Two proposed lower bounds for masses 9, 1 and 4 and charges −1, −1 and 12

In the 3D continuum (ħ = 1), three particles with masses 9, 1 and 4 and charges −1, −1 and 12 have
H = p₁²/18 + p₂²/2 + p₃²/8 + 1/r₁₂ − 12/r₁₃ − 12/r₂₃.
E is the bottom of the spectrum at zero total momentum.
Test these claims.
(a) With reduced masses the bare state is exp(−432r₁₃/13 − 9.6r₂₃), where ⟨r₁₂⟩ ≤ 0.1644. Bazley's projection gives E ≥ −16704/65 + min(1/0.1644, 43.2).
(b) Particle 1 has at least −2592/13, and screens particle 2's attraction from 12 to 11, so E ≥ −2592/13 − 0.8·11²/2.

Final and intermediate bounds are rounded outwards (lower ones down, upper ones up) unless marked otherwise, with their coefficients rounded in the safe direction and the masses around a fixed centre up. The gap comes from the printed bounds.

1. A trial state. Any state's mean energy bounds E from above. Put r₁₂ = x + y, r₁₃ = x + z, r₂₃ = y + z, with volume r₁₂r₁₃r₂₃ dx dy dz. For the weight exp(−αx − βy − γz), let Π = αβγ. In units of 1/Π³, the overlap (the integral of 1) is 2(α + β + γ)(αβ + αγ + βγ) − 4Π, and the integral of 1/r₁₂ is 2α²β² + (α + β + γ)Π. By parts, ψ = e^(−F) has ⟨p²⟩ = ⟨∇²F⟩/2. Take ψ = exp(−r₁₂/2 − 5r₁₃ − r₂₃).
ψ² has (α, β, γ) = (11, 3, 12), Π = 396 and overlap 2·26·201 − 4·396 = 8868. 1/r₁₂ gives 2·33² + 10296 = 12474, 1/r₁₃ gives 2·132² + 10296 = 45144 and 1/r₂₃ gives 2·36² + 10296 = 12888.
Then p₁² gives (1/2)·12474 + 5·45144 = 231957, p₂² gives (1/2)·12474 + 12888 = 19125 and p₃² gives 5·45144 + 12888 = 238608. The kinetic energy is (1/18)·231957 + (1/2)·19125 + (1/8)·238608 = 52275 and the net attraction is −12474 + 12·45144 + 12·12888 = 683910.
Multiplying the exponents by λ gives ⟨H⟩ ≤ 5.89480λ² − 77.1211λ. At λ ≈ 6.541, E ≤ −77.1211²/(4·5.89480) ≤ −252.24.

2. A bound that holds. Since p₃² = (p₁ + p₂)² = 0.6p₁² − 3p₂²/2 + (5/2)(0.4p₁ + p₂)², the kinetic energy is at least that of masses 3.83 and 1.6 around a fixed centre. Without 1/r₁₂ the ground state is exp(−45.96r₁₃ − 19.2r₂₃), at −275.76 − 115.2 = −390.96, and the next level is 86.4 higher. The bare ground state has ⟨r₁₂⟩ = 3/91.92 + 3/38.4 − (3·45.96² + 7·45.96·19.2 + 3·19.2²)/(2·65.16³) ≤ 0.08615, so by Cauchy–Schwarz 1/r₁₂ is at least 1/0.08615 times its projector. That lifts this one state and leaves the next level where it is.
E ≥ −390.96 + min(1/0.08615, 86.4) ≥ −379.36.

3. The claims.
(a) comes to −250.91 (rounded down), and is false: the trial state lies at least 1.33 below it. That state isn't an eigenfunction without repulsion. The term (1/4)p₁·p₂ takes both signs, and a correlated state can make it negative.
(b) comes to −247.79 (rounded down), and is false: the trial state lies at least 4.45 below it. By Newton's theorem 1/r₂₃ is the most that a spherical cloud can repel, so this is an upper bound.

Result: −379.36 ≤ E ≤ −252.24. The gap is 50.4% of the trial state's total binding, 252.24.